Bottom of the lowest band, from local energies, in a hexagonal lattice with space group P6̄2c

A particle in the infinite continuum has H = −∇² + V, where

V = −C₁ + 0.3 C₂
C₁ = [sin x − sin y − sin(x − y)] sin z
C₂ = sin(2x − y) − sin(x − 2y) − sin(x + y)

The coordinates are the phases bᵢ·r of the cell's reciprocal basis, so ∇² = ∂x² + ∂x∂y + ∂y² + 0.5∂z², with energies in units of ħ²b₁²/2m. Reciprocal vectors G = (h, j, l) have integer entries, and |G|² = h² + hj + j² + 0.5l². Bound the least energy E₀, which is measured from V's mean.

Bounds are rounded outwards (lower ones down, upper ones up). Percentages come from the printed numbers.

Term by term V ≥ −(1×3 + 0.3×3) = −3.9, and subdividing the cell proves V ≥ v = −2.6. To improve on E₀ ≥ −2.6, write H = (∇ + ∇S)†·(∇ + ∇S) + ε, with S real and periodic. Here ε = V + ∇²S − |∇S|² is the local energy of exp(−S). The first term is nonnegative and annihilates exp(−S), so min ε ≤ E₀ ≤ max ε (Barta).

Build S from C₁ and C₂. Each symmetrized wave C below has −∇²C = tC, so its coefficient in ∇Cᵢ·∇Cⱼ is that in CᵢCⱼ times (tᵢ + tⱼ − t)/2.

wave | t | size at most
C₁ | 1.5 | 3
C₂ | 3 | 3
C₃ = cos x + cos y + cos(x − y) | 1 | 3
C₄ = cos 2z | 2 | 1
C₅ = cos(2x − y) + cos(x − 2y) + cos(x + y) | 3 | 3
C₆ = [cos x + cos y + cos(x − y)] cos 2z | 3 | 3
C₇ = cos 2x + cos 2y + cos(2x − 2y) | 4 | 3
C₈ = [cos(2x − y) + cos(x − 2y) + cos(x + y)] cos 2z | 5 | 3
C₉ = [cos 2x + cos 2y + cos(2x − 2y)] cos 2z | 6 | 3
C₁₀ = [cos(3x − 2y) − cos(3x − y) − cos(2x − 3y) + cos(2x + y) + cos(x − 3y) − cos(x + 2y)] sin z | 7.5 | 6
C₁₁ = cos 3x + cos 3y + cos(3x − 3y) | 9 | 3
C₁₂ = cos(4x − 2y) + cos(2x − 4y) + cos(2x + 2y) | 12 | 3

C₁² = 3/4 − (1/2) C₃ − (3/4) C₄ + (1/2) C₅ + (1/2) C₆ − (1/4) C₇ − (1/2) C₈ + (1/4) C₉, so |∇C₁|² = 9/8 − (1/2) C₃ − (3/8) C₄ + (1/8) C₇ + (1/2) C₈ − (3/8) C₉
C₁C₂ = (1/2) C₁₀, so ∇C₁·∇C₂ = −(3/4) C₁₀
C₂² = 3/2 − C₅ + C₁₁ − (1/2) C₁₂, so |∇C₂|² = 9/2 − (3/2) C₅ − (3/2) C₁₁ + (3/2) C₁₂

For S = s₁C₁ + s₂C₂, ε has mean −1.125 s₁² − 4.5 s₂², and its terms include C₁ times −1 − 1.5 s₁ and C₂ times 0.3 − 3 s₂.

The coefficients −2/3 and 0.1 would make ∇²S cancel V. Tuned for a term-by-term estimate, S = −0.3 C₁ + 0.1 C₂ gives
ε = −0.14625 − 0.55 C₁ + 0.045 C₃ + 0.03375 C₄ + 0.015 C₅ − 0.01125 C₇ − 0.045 C₈ + 0.03375 C₉ − 0.045 C₁₀ + 0.015 C₁₁ − 0.015 C₁₂.
The waves add up to at most 2.4938 in size, so E₀ ≥ −2.641, which is no better than v.

Tuned for the true minimum, S = −0.43 C₁ + 0.059 C₂ gives
ε = −0.223677 − 0.355 C₁ + 0.123 C₂ + 0.09245 C₃ + 0.0693375 C₄ + 0.0052215 C₅ − 0.0231125 C₇ − 0.09245 C₈ + 0.0693375 C₉ − 0.038055 C₁₀ + 0.0052215 C₁₁ − 0.0052215 C₁₂.
Subdivision proves −1.036 ≤ ε ≤ 0.93 everywhere.

Since min ε is concave in S, it can be maximized numerically, and then proved by subdivision. The listed waves join S in order of their terms' sizes in the last ε above. The shortfall is measured from the upper end of −0.6059 ≤ E₀ ≤ −0.6058, which Ritz's method and a Schur complement give in 593 fully symmetric functions (the ground state is positive, so it has that symmetry).

waves in S | rounded coefficients of C₁, C₂ | E₀ ≥ | relative shortfall | time
C₁ and C₂ | −0.42, 0.059 | −1.036 | 71% | 0.1 s
+ C₃, C₈ | −0.49, 0.054 | −0.866 | 43% | 0.9 s
+ C₄, C₉, C₁₀ | −0.54, 0.065 | −0.747 | 23% | 4.9 s
+ C₅, C₆, C₇, C₁₁, C₁₂ | −0.55, 0.077 | −0.709 | 17% | 0.7 s
+ 12 more from the previous row's ε | −0.59, 0.080 | −0.654 | 8.0% | 1.1 s

The dual of the first row minimizes the energy over densities subject only to the uncertainty relation ⟨−∇²⟩ ≥ (9/16) ⟨C₁⟩²/⟨9/8 − (1/2) C₃ − (3/8) C₄ + (1/8) C₇ + (1/2) C₈ − (3/8) C₉⟩ and those for other mixtures of C₁ and C₂. These means are uncertified:

mean of | relaxed density | ground state
C₁ | 1.5 | 1.2
C₂ | −0.13 | −0.14
−∇² | 0.48 | 0.61

Second-order perturbation theory gives −1²×(3/4)/1.5 − 0.3²×(3/2)/3 ≈ −0.5450, which is provably too high, by about 10% of |E₀|.